Magnetization steps of spins 1/2 on a nonagonal prism

All 18 sites have spin s = 1/2. H = Σ J Sᵢ·Sⱼ over 27 bonds:
J = 4 on the path 1–2–…–9, the path 10–11–…–18, 1–9, 10–18
J = 1 on 1–10, 2–11, 3–12, 4–13, 5–14, 6–15, 7–16, 8–17, 9–18
Bound the lowest energy E(S) of each total spin. With M the total Sᶻ, which M are provably the ground state's in H − hM?

Bounds on E(S) are rounded outwards (lower ones down, upper ones up), and the largest ε is rounded up. Gaps, steps and percentages come from the printed numbers.

The polarized state has E(9) = 18×1 + 9×0.25 = 20.25. A magnon Σ uᵢS⁻ᵢ lowers this by ε if εuᵢ = Σⱼ J sⱼ(uᵢ − uⱼ). Here Σⱼ J sⱼ is 4.5 on every site, which leads to ε(ε − 1)(ε − 6)²(ε − 7)²(ε³ − 12ε² + 36ε − 24)²(ε³ − 15ε² + 63ε − 73)² = 0. The largest ε is the top root of ε³ − 15ε² + 63ε − 73, just under 8.7588 (2-fold). Magnons are bosons whose hard cores and SᶻSᶻ repulsion (J > 0) only raise the energy, so E(9 − k) ≥ 20.25 − 8.7588k, and ε is the saturation field.

For S = 3, split H − 8M into solvable pieces and their symmetry images, whose minima add up to a lower bound. S(A) sums the spins on the sites A, and a ⊗ b → c gives the sizes of two spins and of their sum. M′ is a piece's own M:
  3.5 S₁·S₂ − 3.5M′ is least at 1/2 ⊗ 1/2 → 0: 3.5×(−0.75) − 3.5×0 = −2.625 [18 images]
  0.5 S(1,11)·S(2,10) − 0.5M′ is least at 1 ⊗ 1 → 0: 0.5×(−2) − 0.5×0 = −1 [9 images]
Bonds in several pieces get their full J: 3.5 + 0.5 = 4 on 1–2; 2×0.5 = 1 on 1–10 (and bonds equivalent by symmetry). The pieces' fields total 2×3.5 + 2×0.5 = 8 on every site. The sum is −18×2.625 − 9×1 = −56.25, so at M = S, E(S) ≥ −56.25 + 8S.

A moment bound minimizes ⟨H⟩ requiring only ⟨O†O⟩ ≥ 0 for spin polynomials O of a given degree (at degree 3, scalars and vectors on connected sites), and that S² acts as S(S+1) in the moments used. From degree 2 it also uses two facts about a sector's lowest state: ⟨[H, Sᵢ·Sⱼ×Sₖ]⟩ = 0, and ⟨[O, [H, O]]⟩ ≥ 0 for O = Σ c Sᵢ·Sⱼ. At S = 3 the sizes are 9 (<0.1 s), 317 (0.6 s) and 767 (2 s) moments. Certified bounds on E(S), with the pieces retuned for each S:
S | multiplets | magnons ≥ | pieces ≥ | degree 1 ≥ | degree 2 ≥ | degree 3 ≥ | trial ≤
8 | 17 | 11.491 | 11.250 | −22.459 | 11.472 | 11.491 | 11.492
7 | 135 | 2.732 | 2.250 | −30.244 | 2.215 | 2.711 | 3.108
6 | 663 | −6.027 | −6.750 | −37.057 | −6.178 | −5.530 | −4.744
5 | 2244 | −14.786 | −15.750 | −42.896 | −13.857 | −13.112 | −11.989
4 | 5508 | −23.544 | −24.250 | −47.762 | −20.593 | −19.849 | −18.392
3 | 9996 | −32.303 | −32.250 | −51.655 | −26.000 | −25.352 | −23.926
2 | 13,260 | −41.062 | −38.250 | −54.574 | −29.901 | −29.319 | −27.978
1 | 11,934 | −49.821 | −38.250 | −56.521 | −32.053 | −31.592 | −31.035
0 | 4862 | −58.580 | −38.250 | −57.494 | −32.829 | −32.380 | −32.021

Relative to the spectrum's width, about 20.25 + 32.021 = 52.271, the worst gaps to the trial energies are 51% for magnons (at S = 0), 20% for pieces (at S = 2), 65% for degree 1 (at S = 8), 4.2% for degree 2 (at S = 4) and 2.8% for degree 3 (at S = 4).

M = S is lowest wherever its trial energy − hS is below the lower bound − hS′ of every other spin S′. That proves these steps below saturation:
  M = 0 between h = 0 and −31.592 + 32.021 = 0.429
  M = 1 between h = −31.035 + 32.38 = 1.345 and −29.319 + 31.035 = 1.716
The widest of these, at M = 0, spans 4.9% of the saturation field. The table leaves M = 2, 3, 4, 5, 6, 7 and 8 undecided.